17 spin-polarized electrons in a two-dimensional parabolic dot

N = 17 spin-polarized electrons have H = Σ½(pᵢ² + rᵢ²) + ΣV(rᵢⱼ) on ℝ², in oscillator units, with V = 1/r for each of 136 pair distances r. The ratio of the oscillator length to the effective Bohr radius is thus 1. E is the ground-state energy.

Bounds are rounded outwards (lower ones down, upper ones up), and the constants in the tangent and Onsager bounds in the safe direction. Gaps come from the printed numbers.

Filling shells gives 1 × 1 + 2 × 2 + 3 × 3 + 4 × 4 + 5 × 5 + 2 × 6 = 67 for V = 0, of which 66 is internal. Keeping fractions x of the internal kinetic energy and y of the trap leaves 66√(xy).

Tangent: convexity in r² gives 1/r ≥ 3/(2 × 3.35) − r²/(2 × 3.35³). Over 136 pairs that uses 17 × 1/3.35³ ≤ 0.45219 of the trap, so E ≥ 1 + 66√0.54781 + 204/3.35, at least 110.74.

Pairs: give them 0.05 of the kinetic energy and 0.49 of the trap, as 0.1p²/17 + 0.49r²/34 + 1/r each. Its levels are certified to be at least 0.4763 in odd states. So E ≥ 1 + 66√(0.95 × 0.51) + 136 × 0.4763 ≥ 111.71. Giving them everything, as Hall and Post do, yields 96.62.

Onsager: centre a countercharge 17 on the centre of mass, ρ = 0, with surface density ∝ √(4.35² − ρ²). In the plane its potential is at least 12.75π(1 − ρ²/37.845)/4.35, and its self-energy is 86.7π/4.35. Spreading each electron on a sphere of radius 4.35/√51 costs at most √51/4.35. As field energy is positive, ΣV + 0.48663 × ½Σρᵢ² ≥ 1 × (93.922 − 27.910) up to rounding, so E ≥ 1 + 66√0.51337 + 66.012, at least 114.30.

From above, average the C(6, 2) determinants of least quanta at internal frequency Ω. By relative quanta q, with 1/r in units of √(πΩ/2):
q | pairs | ⟨1/r⟩ | product
1 | 6215/128 | 1/2 | 24.277
3 | 1459/32 | 3/8 | 17.098
5 | 1821/64 | 5/16 | 8.892
7 | 371/32 | 35/128 | 3.170
9 | 231/128 | 63/256 | 0.444
The sum is 53.881, so the energy is 1 + 33(Ω + 1/Ω) + 67.530√Ω, and Ω = 0.67 gives E ≤ 127.64.

Relative to the shift 127.64 − 67, the gaps are 28% for the tangent, 26% for pairs and 22% for Onsager, so 114.30 ≤ E ≤ 127.64.

For other N:
N | free | tangent point | tangent bound | radius | Onsager | Ω | upper
8 | 22 | 2.75 | 32.74 | 3.8 | 31.51 | 0.73 | 36.32
16 | 61 | 3.3 | 100.23 | 4.3 | 102.89 | 0.67 | 115.18
18 | 73 | 3.4 | 121.50 | 4.45 | 126.06 | 0.66 | 140.44
34 | 188 | 4.05 | 339.43 | 5.2 | 371.90 | 0.61 | 404.39